Grand potential of free fermions on a three-dimensional net with coordination 3, 4 and 5 at T = 1/2

The infinite net has sites A, B, C and D in each cell (r₁,r₂,r₃). The bonds are A–B, A–C, A–D, A–D(0,0,−1), A–D(1,0,−1), B–B(1,0,0), B–C(0,−1,0), C–D and their translates, where a bare letter means cell 0. Spinless fermions hop with the one-particle matrix h, whose elements are −1 on every bond, with site energies 1 measured from the chemical potential. With Boltzmann's constant 1, bound W = 1/2 − T ln 2 − Ω, where Ω is the grand potential per site.

Bounds are rounded outwards (lower ones down, upper ones up), and the gaps between them come from the printed numbers.

Over h's eigenvalues ε, Ω = ⟨ε⟩/2 − T⟨ln 2cosh(ε/2T)⟩. So W is the mean of g(x) = (1/2) ln cosh(√x) over the spectrum of x = h². As a sum of T ln(1 + x/ν²) over Matsubara frequencies ν, g has derivatives of alternating sign. The absolute entries of h map the site weights (3, 2, 2, 3) to (16, 11, 10, 14), at most 11/2 times as much, so x ≤ 121/4.

Summing the squares in a row of hᵏ gives the diagonal of h²ᵏ.
At A, h²: 6×1² = 6; h⁴: 6² + 3×2² + 14×1² = 62; h⁶: 14² + 3×11² + 8² + 7² + 3² + 14×2² + 25×1² = 762; h⁸: 62² + 32² + 2×31² + 19² + 16² + 7×15² + 2×13² + 3×12² + 6² + 2×5² + 11×3² + 21×2² + 43×1² = 10064.
At B, h²: 5×1² = 5; h⁴: 5² + 4×2² + 12×1² = 53; h⁶: 13² + 11² + 2×10² + 9² + 4×3² + 8×2² + 28×1² = 667; h⁸: 53² + 32² + 2×31² + 26² + 2×16² + 2×15² + 5×13² + 2×12² + 11² + 4×4² + 4×3² + 23×2² + 52×1² = 8891.
At C, h²: 4×1² = 4; h⁴: 4² + 2² + 10×1² = 30; h⁶: 9² + 8² + 7² + 6² + 3×3² + 5×2² + 27×1² = 304; h⁸: 30² + 26² + 16² + 3×15² + 5×12² + 11² + 2×4² + 7×3² + 16×2² + 45×1² = 3552.
At D, h²: 5×1² = 5; h⁴: 5² + 2×2² + 14×1² = 47; h⁶: 3×11² + 8² + 6² + 2×3² + 13×2² + 22×1² = 555; h⁸: 47² + 2×31² + 19² + 2×18² + 4×14² + 3×13² + 2×12² + 2×11² + 6² + 2×5² + 8×3² + 18×2² + 46×1² = 7237.

For k = 0, 1, …, the moments mₖ = ⟨xᵏ⟩ begin 1, 5, 48, 572, 7436, 201875/2, 1407114, 19997164. The means of (121/4 − x)xᵏ begin 101/4, 413/4, 880, 9867, 248003/2, 13169963/8.

A Gauss, Radau or Lobatto rule replaces the spectrum by a few weighted nodes with the same moments up to order K, fixing none, one or both ends of x's range as nodes. The others are the roots of a polynomial that is orthogonal under the weight which vanishes at those ends. The rule integrates a Hermite interpolant of g, whose remainder has one sign, so rules with a node at 0 give lower bounds and the others upper bounds.
K = 1: Lobatto gives (101/121) g(0) + (20/121) g(121/4), so W ≥ 0.397.
   Gauss gives g(5), so W ≤ 0.778.
K = 2: Radau gives (23/48) g(0) + (25/48) g(48/5), so W ≥ 0.626.
   Radau gives 0.9652 g(413/101) + 0.03482 g(121/4) ≈ 0.650 + 0.084, so W ≤ 0.734.
K = 3: Lobatto gives 0.4342 g(0) + 0.5576 g(3520/413) + 0.008193 g(121/4) ≈ 0 + 0.621 + 0.020, so W ≥ 0.641.
   Gauss, from the roots of 23x² − 332x + 556, gives 0.7098 g(1.934) + 0.2902 g(12.50) ≈ 0.269 + 0.413, so W ≤ 0.682.
K = 4: Radau, from the roots of 139x² − 2431x + 7436, gives 0.26264 g(0) + 0.51973 g(3.952) + 0.21763 g(13.54) ≈ 0 + 0.341 + 0.325, so W ≥ 0.666.
   Radau, from the roots of 184951x² − 2532508x + 3909884, gives 0.6843 g(1.774) + 0.3144 g(11.92) + 0.001295 g(121/4) ≈ 0.242 + 0.434 + 0.003, so W ≤ 0.679.
K = 5: Lobatto, from the roots of 1954942x² − 32961559x + 94109048, gives 0.2435 g(0) + 0.52246 g(3.6417) + 0.23375 g(13.219) + 0.0002469 g(121/4) ≈ 0 + 0.3231 + 0.3440 + 0.0006, so W ≥ 0.6677.
   Gauss, from the roots of 1736x³ − 37965x² + 202628x − 183812, gives 0.5289 g(1.137) + 0.2996 g(6.584) + 0.1715 g(14.15) ≈ 0.1283 + 0.2814 + 0.2632, so W ≤ 0.6729.

Gaps are relative to the last row's midpoint, W ≈ 0.671, and some odd K are skipped.
K | W ≥ | W ≤ | gap/W
6 | 0.6701 | 0.6723 | 0.33%
7 | 0.67036 | 0.67127 | 0.14%
8 | 0.67083 | 0.67119 | 0.054%
10 | 0.670942 | 0.671011 | 0.010%
12 | 0.670961 | 0.670975 | 0.0021%
14 | 0.6709651 | 0.6709678 | 0.00040%
These rules and 14 exact moments took 0.6 s. The high-temperature series begins 5/4 − 2 + 286/45 − 31603/1260 ≈ −19.48, with growing terms. At K = 8, knowing only x ≤ 121/2 gives W ≤ 0.67123, and having no ceiling W ≤ 0.67127, which multiply the gap by 1.1 and 1.2.

The derivatives of ½√x tanh(√x/2T) and of √x alternate too. At K = 14, the first gives the energy −0.415895 ≤ ⟨H − μN⟩ ≤ −0.415867 per site, hence for the entropy s = (⟨H − μN⟩ − Ω)/T, 0.203287 ≤ s ≤ 0.203349. The second gives −0.4749 ≤ Ω ≤ −0.4658 at T = 0.